Two coupled potential curves

(a) A particle on the line with two internal states has H = −d²/dx² + [[V₁, C], [C, V₂]] (ħ²/2m = 1), with V₁ = x² + x, V₂ = x² + 4 and C = x. Enclose its lowest energy E₀.
(b) As in (a), with V₁ = x² + 4x.

Bounds are rounded outwards (lower ones down, upper ones up). Gaps and percentages come from the rounded numbers as printed.

(a) Each channel obeys −d²/dx² ≥ W′ − W² with a W of its own. So with Uᵢ = Vᵢ + Wᵢ′ − Wᵢ², H ≥ E if U₁ > E and (U₁ − E)(U₂ − E) ≥ C² everywhere.

Take W₁ = W₂ = 7x/8 + 1/2, and E = 13/25. Then
  U₁ − E = 15x²/64 + x/8 + 21/200 = (15/64)(x + 4/15)² + 53/600
  U₂ − E = 15x²/64 − 7x/8 + 821/200
  (U₁ − E)(U₂ − E) − C² = 225x⁴/4096 − 45x³/256 − 157x²/1280 + 337x/800 + 17241/40000 = (225/4096)(x² − 8x/5 − 12/5)² + (1/2560)(x − 4/5)² + 18299/160000
so E₀ ≥ 13/25 = 0.52.

Upper bound. Put exp(−a(x − bᵢ)²/2) in channel i, with overlap exp(−a(b₁ − b₂)²/4). For a = 1, b₁ = −2/3 and b₂ = −4/3, the channels' energies are 1/2 + 1/2 − 2/9 = 7/9 and 1/2 + 1/2 + 52/9 = 61/9, and their coupling is −e^(−1/9). So E₀ ≤ 34/9 − √(3² + e^(−2/9)) < 0.648.

So 0.520 ≤ E₀ ≤ 0.648, a gap of 14% of the height above the lower adiabatic curve's minimum (0.943). Numerically (uncertified) E₀ ≈ 0.6255. On the same scale the lower bound misses it by 11%, and the upper by 2.4%.

(b) Take W₁ = W₂ = 4x/5 + 8/5, and E = −18/5. Then
  U₁ − E = 9x²/25 + 36x/25 + 46/25 = (9/25)(x + 2)² + 2/5
  U₂ − E = 9x²/25 − 64x/25 + 146/25
  (U₁ − E)(U₂ − E) − C² = 81x⁴/625 − 252x³/625 − 1201x²/625 + 2312x/625 + 6716/625 = (81/625)(x² − 14x/9 − 26/3)² + (7/625)(x + 64/7)² + 328/4375
so E₀ ≥ −18/5 = −3.6.

For a = 1, b₁ = −13/6 and b₂ = −7/3, the channels' energies are 1/2 + 1/2 − 143/36 = −107/36 and 1/2 + 1/2 + 85/9 = 94/9, and their coupling is −9e^(−1/144)/4. So E₀ ≤ 269/72 − √((161/24)² + 81e^(−1/72)/16) < −3.3345.

So −3.6000 ≤ E₀ ≤ −3.3345, a gap of 27% of the height above the lower adiabatic curve's minimum (0.996). Numerically (uncertified) E₀ ≈ −3.33960. On the same scale the lower bound misses it by 26%, and the upper by 0.51%.